Ising asymmetric ladder, with J₁, J₂, J₃, J₄ and h

Each cell of an infinite asymmetric ladder has spins a and b, each ±1. A prime marks a spin of the previous cell. The energy is the sum over cells of w = J₁ab + J₂aa′ + J₃bb′ + J₄ab′ − h(a + b). Bound the least energy per cell, E₀, over all sequences, for (J₁, J₂, J₃, J₄, h) = (2, 2, 3, 2, 1), (−1, 3, 3, 1, 5) and (2, 2, −1, 2, 4).

Write a cell (a, b) as U = ++, X = +−, Y = −+ or D = −−. A sequence is a walk v → v′ on 4 states, the last cell, and w(x) is the cost of appending x. For any function u, u(v′) − u(v) telescopes, so E₀ ≥ min [w + u(v′) − u(v)] over all steps. Any cycle's mean cost is an upper bound, and the best u reaches the minimum mean cycle.

For (2, 2, 3, 2, 1), no step is cheaper than appending U to D, so E₀ ≥ 2 − 2 − 3 − 2 − 2 = −7. Let fₖ(v) = min [w + fₖ₋₁(v′)], with f₀ = 0, be the least cost of k steps from v.

v | w(U) | w(X) | w(Y) | w(D) | f₁ | f₂ | f₃ | f₄
U | 7 | −1 | −3 | −3 | −3 | −10 | −13 | −20
X | −3 | 1 | −5 | 7 | −5 | −10 | −15 | −20
Y | 3 | −5 | 1 | 1 | −5 | −10 | −15 | −20
D | −7 | −3 | −1 | 11 | −7 | −10 | −17 | −20

Cutting the walk into free pieces of k steps gives E₀ ≥ min fₖ/k = −7, −5, −17/3, −5. Karp's algorithm finds the cycle (UD), which gives E₀ ≤ −5, leaving gaps of 13%, 0, 4.2%, 0. Gaps are relative to the full range of the energy per cell, from the minimum to the maximum mean cycle, 16. Take u = min [fₖ + 5k] over k = 0 to 4. Then no excess Δ = w + u(v′) − u(v) + 5 is negative:

v | u | Δ(U) | Δ(X) | Δ(Y) | Δ(D)
U | 0 | 12 | 4 | 2 | 0
X | 0 | 2 | 6 | 0 | 10
Y | 0 | 8 | 0 | 6 | 4
D | −2 | 0 | 4 | 6 | 16

Δ vanishes along D → U → D, which repeats (UD), so E₀ = J₁ − J₂ − J₃ − J₄ = −5. The only other such cycle, (XY), shares no state with it, so there is no residual entropy. Now vary h ≥ 0 alone. As E₀ is concave, certificates at the crossings and limits (not shown) prove the whole table.

a ground state | E₀ | range
(UD) | −5 | 0 ≤ h ≤ 3
(UYX) | (−9 − 2h)/3 | 3 ≤ h ≤ 6
(UX) | −1 − h | 6 ≤ h ≤ 10
(U) | 9 − 2h | h ≥ 10

For (−1, 3, 3, 1, 5), no step is cheaper than appending U to D, so E₀ ≥ −1 − 3 − 3 − 1 − 10 = −18.

v | w(U) | w(X) | w(Y) | w(D) | f₁ | f₂ | f₃ | f₄
U | −4 | 2 | 0 | 2 | −4 | −16 | −20 | −32
X | −12 | 6 | −4 | 10 | −12 | −16 | −28 | −32
Y | −10 | −4 | 6 | 8 | −10 | −16 | −26 | −32
D | −18 | 0 | 2 | 16 | −18 | −22 | −34 | −38

So E₀ ≥ min fₖ/k = −18, −11, −34/3, −19/2. Karp's algorithm finds the cycle (UD), which gives E₀ ≤ −8, leaving gaps of 42%, 13%, 14%, 6.3%. Gaps are relative to the full range, 24. Take u = min [fₖ + 8k] over k = 0 to 4. Then no excess Δ = w + u(v′) − u(v) + 8 is negative:

v | u | Δ(U) | Δ(X) | Δ(Y) | Δ(D)
U | 0 | 4 | 6 | 6 | 0
X | −4 | 0 | 14 | 6 | 12
Y | −2 | 0 | 2 | 14 | 8
D | −10 | 0 | 14 | 18 | 24

Δ vanishes along D → U → D, which repeats (UD), so E₀ = J₁ − J₂ − J₃ − J₄ = −8. No other cycle ties. A cheapest fault, …(UD) UUD (UD)…, pays 4 on U → U. Now vary h ≥ 0 alone.

a ground state | E₀ | range
(UD) | −8 | 0 ≤ h ≤ 7
(U) | 6 − 2h | h ≥ 7

For (2, 2, −1, 2, 4), no step is cheaper than appending U to D, so E₀ ≥ 2 − 2 + 1 − 2 − 8 = −9.

v | w(U) | w(X) | w(Y) | w(D) | f₁ | f₂ | f₃ | f₄
U | −3 | 3 | −7 | 7 | −7 | −14 | −21 | −28
X | −5 | −3 | −1 | 9 | −5 | −12 | −19 | −26
Y | −7 | −1 | −3 | 11 | −7 | −14 | −21 | −28
D | −9 | −7 | 3 | 13 | −9 | −16 | −23 | −30

So E₀ ≥ min fₖ/k = −9, −8, −23/3, −15/2. Karp's algorithm finds the cycle (UY), which gives E₀ ≤ −7, leaving gaps of 10%, 5.0%, 3.3%, 2.5%. Gaps are relative to the full range, 20. Take u = min [fₖ + 7k] over k = 0 to 4. Then no excess Δ = w + u(v′) − u(v) + 7 is negative:

v | u | Δ(U) | Δ(X) | Δ(Y) | Δ(D)
U | 0 | 4 | 10 | 0 | 12
X | 0 | 2 | 4 | 6 | 14
Y | 0 | 0 | 6 | 4 | 16
D | −2 | 0 | 2 | 12 | 20

Δ vanishes along Y → U → Y, which repeats (UY), so E₀ = J₃ − J₂ − h = −7. No other cycle ties. A cheapest fault, …(UY) Y (UY)…, pays 4 on Y → Y. Now vary h ≥ 0 alone.

a ground state | E₀ | range
(UY) | −3 − h | 0 ≤ h ≤ 8
(U) | 5 − 2h | h ≥ 8